The dipole moment μ_z of H₂BF from density matrices under an energy cap

H₂BF is planar (yz), with B–F in that order along the twofold axis z. It has B–H = 1.21 Å, B–F = 1.32 Å and ∠HBF = 118°. Ĥ is the Coulomb Hamiltonian of 8 electrons (8 more are frozen) in 8 orbitals: 1b₂² 1b₁² 5a₁² 2b₂² of Hartree–Fock (RHF) in cc-pVDZ, and the 4 virtual combinations closest to the STO-3G space. Its rounded integrals define a finite-basis problem, not the continuum one. Energies are in mEh, with totals counted from E(RHF) = −125.325 Eh. The Fock levels are 1b₂ −703 (80% on F), 1b₁ −672 (91% on F), 5a₁ −624 (43% on H), 2b₂ −482 (53% on H), 2b₁ 218 (92% on B), 6a₁ 574 (54% on B), 7a₁ 634 (71% on B) and 3b₂ 706 (54% on B). Percentages are uncertified weights of orbitals on sets of like atoms and, below, of vectors in excitations i → a of the RHF determinant (only the largest are listed).

ψ is the lowest of 480 ¹A₁ states (in C₂v), and A is the dipole moment μ_z, Σqz over all charges q, about the centre of nuclear charge (in D). Operators are projected on these states. Enclose ⟨A⟩ in ψ by semidefinite programs over the 337 elements of the one- and two-electron density matrices, given the electron number N, the spin S and an upper bound U on the energy. Bounds are rounded outwards. Widths are taken from the printed bounds; other table entries, intermediate steps and diagnostics use unrounded values.

The one-electron matrix of A has the rounded eigenvalues −3.08, −3.06, 0.05, 2.87, 3.2, 5.17, 5.82, 6.29, and the frozen electrons add −8.44. Filling the unrounded ones from either end with 4 pairs gives A₋ = −14.9 ≤ A ≤ A₊ = 32.6. Shell by shell, RHF gives −8.442 (frozen electrons) − 2×1.968 (1b₂) − 2×2.716 (1b₁) + 2×4.365 (5a₁) + 2×4.059 (2b₂) ≈ −0.96. Every state has ⟨O†O⟩ ≥ 0 for O ~ aa (D), a†a† (Q) and a†a (G), and ⟨O†O + OO†⟩ ≥ 0 for aaa (T1) and a†aa (T2). For O ~ a†a that keep its spin and spatial symmetry, the eigenstate ψ also obeys 7 Brillouin equations ⟨[Ĥ, O]⟩ = 0 (B) and, being the lowest, stability, ⟨[O†, [Ĥ, O]]⟩ ≥ 0 (St). So ⟨A⟩ lies between the extremes of A over all density matrices that pass these tests and have ⟨Ĥ⟩ ≤ U; no gap is needed. With U = −36.52, from full CI, verified dual solutions give these intervals, whose widths are in units of 0.135, the distance from RHF's −0.961 to the uncertified true −0.826:
conditions | largest block | seconds | energy ≥ | ⟨A⟩ | width
D and occupations ≤ 2 | 15 | 0.43 | −3913 | [−13.9, 18.3] | 240
DQ | 15 | 0.39 | −136 | [−3.0, 4.4] | 55
DQG | 22 | 0.99 | −43.8 | [−1.6, 0.1] | 13
DQG + B | 22 | 0.99 | −43.8 | [−0.97, −0.46] | 3.8
DQG + T1 + T2 | 144 | 27 | −36.67 | [−0.94, −0.71] | 1.7
DQG + T1 + T2 + B | 144 | 28 | −36.67 | [−0.854, −0.792] | 0.46

B removes 70% of the DQG width. It cannot raise the energy bound, since the relaxed set is closed under orbital rotations. T1 and T2 take the distance from that bound to U from 7.28 to 0.15, for which a square-root law predicts a width of 1.7×√(0.15/7.28) ≈ 0.24; it is 0.23. Keeping occupations between 0 and 2, DQG + B gives [−1.12, −0.35] without D, [−1.01, −0.35] without Q and [−1.3, 3.7] without G.

On states of this N and S, with the squares O†O sorted by O's spin, the DQG certificates read, with rounded multipliers, A + 1.6 ⪰ 0.0532(U − Ĥ) + squares, whose mean in ψ includes 61% from singlet G, 11% from triplet D and 11% from triplet G; and 0.1 − A ⪰ 0.0560(U − Ĥ) + squares, whose mean in ψ includes 62% from singlet G, 12% from triplet G and 11% from singlet D. DQG's extreme one-electron density matrices (uncertified) differ most in:
element | of A | at the minimum | in ψ | at the maximum
1b₁–2b₁ | 1.42 | −0.015 | 0.047 | 0.140
2b₂–3b₂ | 1.89 | −0.055 | 0.004 | 0.074
5a₁–7a₁ | 1.49 | −0.063 | −0.011 | 0.026
5a₁–6a₁ | 1.33 | −0.063 | −0.013 | 0.016
The minimum has |⟨[Ĥ, O]⟩| = 140 for the rotation of 2b₂ into 3b₂, and a violated doublet T2 condition, led by a†(6a₁) a(3b₂) a(2b₂). The maximum has |⟨[Ĥ, O]⟩| = 130 for the rotation of 2b₂ into 3b₂, and a violated doublet T2 condition, led by a†(2b₂) a(5a₁) a(6a₁).

Looser caps give these intervals, beside the extremes over genuine states under the same cap:
cap U | all ¹A₁ states (uncertified) | DQG | DQG + B | DQG + B + St
none | – | [−14.9, 32.6] | [−11.9, 30.4] | [−6.8, 20.0]
0 (RHF) | [−2.5, 1.0] | [−2.7, 1.3] | [−1.3, 0.2] | [−1.3, 0.2]
−35.4 (CISD) | [−1.13, −0.52] | [−1.6, 0.2] | [−0.99, −0.43] | [−0.99, −0.43]
−36.52 (full CI) | [−0.857, −0.794] | [−1.6, 0.1] | [−0.97, −0.46] | [−0.97, −0.46]

Under the RHF cap, DQG + B gives a narrower interval than perfect knowledge of which density matrices belong to states would. With no cap, B and St leave 56% of DQG's interval, and B alone 89%. The RHF value, −0.9605, is first excluded by DQG + T1 + T2, and DQG + T1 + T2 + B proves that correlation in this space raises ⟨A⟩ by 0.106 to 0.169 D. ⟨A⟩ is negative, as DQG + B is the first to prove.